Three strictly correlated electrons in a nanocrystal of 9 cubes

In continuous space, the density ρ is constant on unit cubes, listed with their lowest corners: A (0,0,0) 0.2, B (1,0,0) 0.3, C (1,1,0) 0.4, D (2,1,0) 0.9, E (0,0,1) 0.1, F (1,0,1) 0.2, G (0,1,1) 0.2, H (1,1,1) 0.3, J (2,1,1) 0.4. Pairs at distance d repel with w = 1/d. V is the least mean repulsion of any plan, a joint distribution of the 3 positions with density ρ.

Bounds on V are rounded outwards (lower ones down, upper ones up). Gaps come from the printed numbers.

With ∫rρ = (5.3, 3.7, 2.7) and ∫r²ρ = 20.000, the mean d² of a pair is at most (20.000 − 49.07/3) ≈ 3.643, which would need a fixed centre of mass. As w is falling and convex in d², V ≥ 1.571.

A plan on cell centres becomes a continuous one, with the same distances, when all particles slide together across their cells. This one gives V ≤ 2.048:
probability | cells | d² | repulsion, rounded
0.2 | ADJ | 5, 6, 1 | 0.447 + 0.408 + 1.000 = 1.855
0.3 | BDH | 2, 2, 2 | 0.707 + 0.707 + 0.707 = 2.121
0.2 | CDF | 1, 2, 3 | 1.000 + 0.707 + 0.577 = 2.284
0.1 | CDG | 1, 2, 5 | 1.000 + 0.707 + 0.447 = 2.154
0.1 | CEJ | 3, 2, 5 | 0.577 + 0.707 + 0.447 = 1.731
0.1 | DGJ | 5, 1, 4 | 0.447 + 1.000 + 0.500 = 1.947

For a lower bound, take any plan and round each coordinate up or down at random, independently and without bias, to a mesh of spacing h. That adds a variance of h²/6 on average, so if w″ ≤ κ the repulsion rises by at most κh²/6 for each pair and axis, or 3κh²/2 in all. Lowering 1/d to (3c² − d²)/(2c³) for d < c makes κ = 2/c³. Whatever the plan, each cell's weight goes equally to its corners, giving node occupations m. So for any potential u on the nodes, the rounded plan costs at least the mesh bound, Σmu + min(repulsion − Σu), minimized over all their configurations. For h = 1 and c = 2.1, with an optimal u rounded:
y = 0, z = 0, x = 0, 1, 2: m = 0.025, 0.0625, 0.0375; u = 0, 0.219, 0.296
y = 1, z = 0, x = 0, 1, 2, 3: m = 0.025, 0.1125, 0.2, 0.1125; u = 0.11, 0.384, 0.481, 0.312
y = 2, z = 0, x = 1, 2, 3: m = 0.05, 0.1625, 0.1125; u = 0.313, 0.406, 0.242
y = 0, z = 1, x = 0, 1, 2: m = 0.0375, 0.1, 0.0625; u = 0.059, 0.303, 0.374
y = 1, z = 1, x = 0, 1, 2, 3: m = 0.0625, 0.2125, 0.3125, 0.1625; u = 0.198, 0.49, 0.61, 0.397
y = 2, z = 1, x = 0, 1, 2, 3: m = 0.025, 0.1125, 0.25, 0.1625; u = 0.11, 0.406, 0.513, 0.334
y = 0, z = 2, x = 0, 1, 2: m = 0.0125, 0.0375, 0.025; u = 0, 0.15, 0.228
y = 1, z = 2, x = 0, 1, 2, 3: m = 0.0375, 0.1, 0.1125, 0.05; u = 0.092, 0.314, 0.398, 0.232
y = 2, z = 2, x = 0, 1, 2, 3: m = 0.025, 0.0625, 0.0875, 0.05; u = 0.033, 0.243, 0.326, 0.173
Rounded down, Σmu is 1.1251 and the minimum is 0.2777, with particles at (2, 1, 1), (2, 1, 1) and (0, 2, 2).

Finer meshes, with upper bounds from sliding plans across cells of side h (the best of which stands for V in gap/V), give
h | nodes | c | mesh bound | 3κh²/2, rounded up | V ≥ | V ≤ | gap/V | time
1 | 32 | 2.1 | 1.402 | 0.324 | 1.078 | 2.048 | 56% | 0.02 s
1/2 | 147 | 1.8 | 1.584 | 0.129 | 1.455 | 1.781 | 19% | 0.3 s
1/3 | 400 | 1.6 | 1.648 | 0.082 | 1.566 | 1.743 | 10% | 6 s
None of these lower bounds beats the first one, from the moments.

Averages over the finest plan (uncertified):
one electron in | the others' centre | nearest neighbour
A, around (0.5, 0.5, 0.5) | (2.2, 1.5, 0.9) | 1.9
B, around (1.5, 0.5, 0.5) | (1.9, 1.6, 1.1) | 1.6
C, around (1.5, 1.5, 0.5) | (2.0, 1.1, 1.2) | 1.4
D, around (2.5, 1.5, 0.5) | (1.4, 1.1, 1.1) | 1.4
E, around (0.5, 0.5, 1.5) | (2.2, 1.4, 0.7) | 2.0
F, around (1.5, 0.5, 1.5) | (2.0, 1.6, 0.6) | 1.6
G, around (0.5, 1.5, 1.5) | (2.2, 1.3, 0.7) | 1.8
H, around (1.5, 1.5, 1.5) | (1.9, 1.1, 0.5) | 1.5
J, around (2.5, 1.5, 1.5) | (1.5, 1.2, 0.6) | 1.5